Four electrons on a ring with a barrier

Four electrons (ħ = m = 1) move in the continuum on a ring of circumference 8, with −4 ≤ x ≤ 4, in the potential v(x) = 0.5χ[−0.25, 0.25], where χ is 1 on its interval and 0 elsewhere. They have the softened Coulomb repulsion w(r) = 0.5/√(r² + 0.0625) along the chord r = (8/π)|sin(πΔx/8)|. E is the lowest singlet without flux. What does a flux Φ of half a quantum do?

Bounds, including those on w and one-electron levels, are rounded outwards (lower ones down, upper ones up). Gaps come from the printed numbers.

The lowest one-electron levels are:
Φ | orbital | free wavenumber | energy to first order in v | certified at least
0 | 1 | 0 | 0 + 0.031 | 0.023
0 | 2, 3 | ±(1/4)π | 0.308 + 0.031 ± 0.030 | 0.309, 0.368
0 | 4, 5 | ±(1/2)π | 1.234 + 0.031 ± 0.028 | 1.236, 1.294
0 | 6, 7 | ±(3/4)π | 2.776 + 0.031 ± 0.025 | 2.782, 2.833
½ | 1, 2 | ±(1/8)π | 0.077 + 0.031 ± 0.031 | 0.077, 0.130
½ | 3, 4 | ±(3/8)π | 0.694 + 0.031 ± 0.029 | 0.695, 0.754
Dropping w gives E ≥ 2 × 0.023 + 2 × 0.309 = 0.664, and w ≥ w(8/π) ≥ 0.195 for each of six pairs raises that to 1.834.

A preliminary trial state gives E ≤ 2.91. Bazley's inequality w ≥ P[P(w + c)⁻¹P]⁻¹P − c holds for any projection P and shift c > 0. If P keeps the orbital products with energy under the cutoff 2.91 + 6c, all others stay at or above 2.91, and a finite matrix gives the bound. Projected singly, the pairs in the orbitals (1,1,2,2), even or odd under exchange, would trade means for harmonic means:
pair | number | ⟨w⟩ | 1/⟨1/(w + 0.02)⟩ − 0.02
(1,1) even | 1 | 0.474 | 0.312
(1,2) odd | 3 | 0.467 − 0.222 ≈ 0.245 | 0.229
(1,2) even | 1 | 0.467 + 0.222 ≈ 0.689 | 0.455
(2,2) even | 1 | 0.533 | 0.317
First order is about 0.664 + 0.474 + 3 × 0.245 + 0.689 + 0.533 ≈ 3.095. The cutoff 3.03 keeps 33 singlets and gives 2.716. The best trial state's main configurations in the first eight orbitals have these uncertified weights.
orbitals | energy | in that matrix's lowest state | in the best trial state
(1,1,2,2) | 2 × 0.023 + 2 × 0.309 = 0.664 | 0.8247 | 0.7998
(1,1,3,3) | 2 × 0.023 + 2 × 0.368 = 0.782 | 0.1280 | 0.1028
(1,2,3,4) | 0.023 + 0.309 + 0.368 + 1.236 = 1.936 | 0.0261 | 0.0392
(2,2,3,3) | 2 × 0.309 + 2 × 0.368 = 1.354 | 0.0112 | 0.0224
(1,2,2,3) | 0.023 + 2 × 0.309 + 0.368 = 1.009 | 0.0049 | 0.0067
(1,2,2,5) | 0.023 + 2 × 0.309 + 1.294 = 1.935 | 0.0012 | 0.0045
(1,1,2,6) | 2 × 0.023 + 0.309 + 2.782 = 3.137 | left out | 0.0035
all others | – | 0.0039 | 0.0211

Rayleigh–Ritz gives upper bounds, and gaps are relative to w's effect, 2.23.
c | cutoff | states | lower | upper | gap | time
0.02 | 3.03 | 33 | 2.71 | 2.95 | 11% | 50 ms
0.3 | 4.71 | 90 | 2.827 | 2.905 | 3.5% | 70 ms
1 | 8.91 | 323 | 2.870 | 2.895 | 1.1% | 0.15 s
2 | 14.91 | 933 | 2.8836 | 2.8926 | 0.40% | 0.55 s
At the fixed cutoff 8.91, c = 0.05 gives 2.845, c = 0.5 gives 2.861, c = 1 gives 2.870 and c = 1.1 gives only the omitted states' 8.91 − 6 × 1.1 = 2.31. Altogether 2.8836 ≤ E ≤ 2.8926.

The same method encloses the other states.
state | bound without w | main orbitals and weight | lower | upper | minus E
lowest triplet at Φ = 0 | 0.723 | (1,1,2,3), 94% | 2.8133 | 2.8205 | [−0.0793, −0.0631]
lowest quintet at Φ = 0 | 1.936 | (1,2,3,4), over 99% | 3.66955 | 3.67050 | [0.77695, 0.78690]
lowest singlet at Φ = ½ | 0.414 | (1,1,2,2), 93% | 2.6058 | 2.6146 | [−0.2868, −0.2690]
lowest triplet at Φ = ½ | 0.979 | (1,1,2,3), 91% | 3.0670 | 3.0744 | [0.1744, 0.1908]
lowest quintet at Φ = ½ | 1.656 | (1,2,3,4), over 99% | 3.39293 | 3.39390 | [0.50033, 0.51030]
The flux lowers the ground state by between 0.1987 and 0.2147. The ground state is a triplet at Φ = 0 and a singlet at Φ = ½.

Other repulsions give:
w | ground state at Φ = 0 | at Φ = ½ | shift
0.05/√(r² + 0.0625) | singlet [0.90607, 0.90642] | singlet [0.64800, 0.64833] | [−0.25842, −0.25774]
0.125/√(r² + 0.0625) | singlet [1.2551, 1.2580] | singlet [0.9893, 0.9921] | [−0.2687, −0.2630]
0.25/√(r² + 0.0625) | triplet [1.7941, 1.7994] | singlet [1.5432, 1.5493] | [−0.2562, −0.2448]
0.75/√(r² + 0.0625) | triplet [3.776, 3.803] | singlet [3.610, 3.630] | [−0.193, −0.146]